Delsarte–Yudin bounds for 20 axes on ℝP⁵ with the soft-core repulsion 1/(1 + (r/0.8)³)

N = 20 undirected axes in ℝ⁶ act as classical particles. Two at an angle θ have the distance r = sin θ. The energy E sums 1/(1 + (r/0.8)³) over all 190 pairs, and E₀ is its minimum. Particles may coincide.

Bounds, including those on the energy's second difference in N, are rounded outwards (lower ones down, upper ones up). Gaps and the slack on the trial come from the printed bounds.

Write 1/(1 + (r/0.8)³) as f(t), with t = cos²θ. The zonal polynomials of ℝP⁵ are P₁ = (6t − 1)/5, P₂ = (80t² − 48t + 3)/35, P₃ = (112t³ − 120t² + 30t − 1)/21, P₄ = (2304t⁴ − 3584t³ + 1680t² − 240t + 5)/165, P₅ = (5632t⁵ − 11520t⁴ + 8064t³ − 2240t² + 210t − 3)/143, … By the addition theorem, each structure factor S_k = 1 + (1/10) Σ_pairs P_k(t) is a sum of squares. For h = Σ c_k P_k,
E = 200 c₀ − 10 h(1) + Σ_pairs (f − h) + 10 Σ_(k≥1) c_k S_k,
so E₀ ≥ 200 c₀ − 10 h(1) if h ≤ f and c₁, c₂, … ≥ 0. Numerically f = 0.416 + 0.458 P₁ + 0.183 P₂ + 0.0109 P₃ − 0.0294 P₄ − 0.0212 P₅ − 0.00939 P₆ + … The negative P₄ term rules out h = f.

Linear programs find h, and interval arithmetic proves h ≤ f. The dual optimum (uncertified) gives a particle w partners at each contact point t, and its first negative S_k shows the least degree worth trying next.
degree | t (w) with w ≥ 0.01 | f(t) | lower bound | next S_k ≤ −0.002 (k ≤ 14) | seconds
1 | 0.123 (19) | 0.384 | 72.947 | – | 0.02

The best of 300 descents has, numerically, 2 kinds of site (10 + 10). Its pairs lie at t = 0.069 (×40), 0.086 (×20), 0.091 (×15), 0.101 (×5), 0.122 (×30), 0.150 (×20), 0.172 (×60), where f = 0.3631, 0.3696, 0.3713, 0.3754, 0.3836, 0.3953, 0.4047 (at the unrounded t). Its S_k start 0.0029, 0.15, 1.9, 0.51, 1.1, 1.1. Its verified energy gives 72.947 ≤ E₀ ≤ 73.057. Random positions average 78.964, so the correlation energy (the amount that the upper bound saves) is 5.907. Relative to the correlation energy, the gap is 1.9% at degree 1.

A short certificate is exactly
h = 0.40167 + 0.3371 P₁,
with h ≤ f proved on 10 subintervals. It has h(1) = 0.73877 against f(1) = 1, so E₀ ≥ 72.946. Its slack on the trial is 0.111. From unrounded values, S₁ supplies 8.9% of that. The table shares out the rest, assigning the trial's pairs to the nearest local minimum of f − h.
t | P₁ | f | h | pairs | share of slack
0.123 | −0.052 | 0.38401 | 0.38401 | 190 | 91.1%
1 | 1 | 1.00000 | 0.73877 | 0 | 0%

The same h gives E₀ ≥ 0.200835N² − 0.369385N for every N.
N | lower | upper
18 | 58.4216 | 58.5027
19 | 65.483 | 65.584
20 | 72.946 | 73.057
21 | 80.8111 | 80.8928
22 | 89.077 | 89.209
With the best bounds for 20, this puts E₀(21) − 2E₀(20) + E₀(19) between 0.18 and 0.59.